Building the Kantorovich potential of five electrons on 11 sites of a triangular lattice

A finite lattice model has five electrons, at most one per site. Along two unit vectors at 60°, the sites are A (2,0), B (1,1), C (2,1), D (3,1), E (4,1), F (5,1), G (0,2), H (1,2), J (2,2), K (3,2), L (4,2):

    A
   B C D E F
  G H J K L

The Coulomb pair energy 60/r is rounded to w = 60, 35, 30, 23, 20, 17, 17, 15, 13 at squared distances r² = 1, 3, 4, 7, 9, 12, 13, 16, 21. The mean occupations are ρ = A 0.8, B 0.4, C 0.8, D 0.4, E 0.2, F 0.4, G 0.2, H 0.4, J 0.8, K 0.4, L 0.2. A plan is a mixture of configurations (lists of occupied sites) with these means, and V is the least mean repulsion of any plan. No quantum state with these occupations has less.

The pair energies are
   B  C  D  E  F  G  H  J  K  L
A 60 60 35 23 17 30 35 30 23 17
B    60 30 20 15 60 60 35 23 17
C       60 30 20 35 60 60 35 23
D          60 30 23 35 60 60 35
E             60 17 23 35 60 60
F                13 17 23 35 60
G                   60 30 20 15
H                      60 30 20
J                         60 30
K                            60

Given any potential u on the sites, call a configuration's repulsion minus its sum of u its net energy. If c is the lowest of the 462 net energies, averaging gives V ≥ c + Σ u_i ρ_i. Start from the potential of ρ less the one unit of charge nearest the site (its own first), rounded: u = A 142, B 159, C 196, D 174, E 127, F 82, G 105, H 165, J 174, K 146, L 100. The lowest is ABDJL, with c = 349 − 142 − 159 − 174 − 174 − 100 = −400, so V ≥ −400 + 766.4 = 366.4.

If every lowest configuration has at most k electrons in a set S, but ρ(S) > k, raising u on S by δ gains δ(ρ(S) − k), until a fuller configuration ties. Each step scans many sets for an S with a large gain. It lists the configurations that are lowest, then one that ties with them soonest and its present net energy. A site written twice counts double, and is raised by 2δ.
1. S = CJ has ρ = 1.6 but gets 1 from ABDJL. ACEGJ has 2 there, at 350 − 142 − 196 − 127 − 105 − 174 = −394, so δ = 6. Now u = (142, 159, 202, 174, 127, 82, 105, 165, 180, 146, 100), c = −406, V ≥ 370.
2. S = ACDJK has ρ = 3.2 but gets 3 from ABDJL, ACEGJ. ACDHK has 4 there, at 433 − 142 − 202 − 174 − 165 − 146 = −396, so δ = 10. Now u = (152, 159, 212, 184, 127, 82, 105, 165, 190, 156, 100), c = −436, V ≥ 372.
3. S = ABCHJ has ρ = 3.2 but gets 3 from ABDJL, ACDHK, ACEGJ. ACEHJ has 4 there, at 416 − 152 − 212 − 127 − 165 − 190 = −430, so δ = 6. Now u = (158, 165, 218, 184, 127, 82, 105, 171, 196, 156, 100), c = −454, V ≥ 373.2.
4. S = BCFJK has ρ = 2.8 but gets 2 from ABDJL, ACDHK, ACEGJ, ACEHJ. ACFHK has 3 there, at 332 − 158 − 218 − 82 − 171 − 156 = −453, so δ = 1. Now u = (158, 166, 219, 184, 127, 83, 105, 171, 197, 157, 100), c = −456, V ≥ 374.
5. S = ACDFGHJJKL has ρ = 5.2 but gets 5 from ABDJL, ACDHK, ACEGJ, ACEHJ, ACFHK, BCDFJ, BCDJL, BCFJK. ACGJK has 6 there, at 383 − 158 − 219 − 105 − 197 − 157 = −453, so δ = 3. Now u = (161, 166, 222, 187, 127, 86, 108, 174, 203, 160, 103), c = −471, V ≥ 374.6.

The lowest configurations can now be mixed into ρ, and such a plan attains the bound:
probability | configuration | repulsion | sum of u
0.2 | ABDJL | 60 + 35 + 30 + 17 + 30 + 35 + 17 + 60 + 35 + 30 = 349 | 820
0.2 | ACEHJ | 60 + 23 + 35 + 30 + 30 + 60 + 60 + 23 + 35 + 60 = 416 | 887
0.2 | ACFHK | 60 + 17 + 35 + 23 + 20 + 60 + 35 + 17 + 35 + 30 = 332 | 803
0.2 | ACGJK | 60 + 30 + 30 + 23 + 35 + 60 + 35 + 30 + 20 + 60 = 383 | 854
0.2 | BCDFJ | 60 + 30 + 15 + 35 + 60 + 20 + 60 + 30 + 60 + 23 = 393 | 864
Hence V = 0.2·349 + 0.2·416 + 0.2·332 + 0.2·383 + 0.2·393 = 374.6, which is 72.2 below the mean field, Σ_{i<j} w_ij ρ_i ρ_j = 446.8. Relative to that 72.2, the gap was 11% initially, 6.4% after step 1, 1.9% after step 3 and 0.83% after step 4.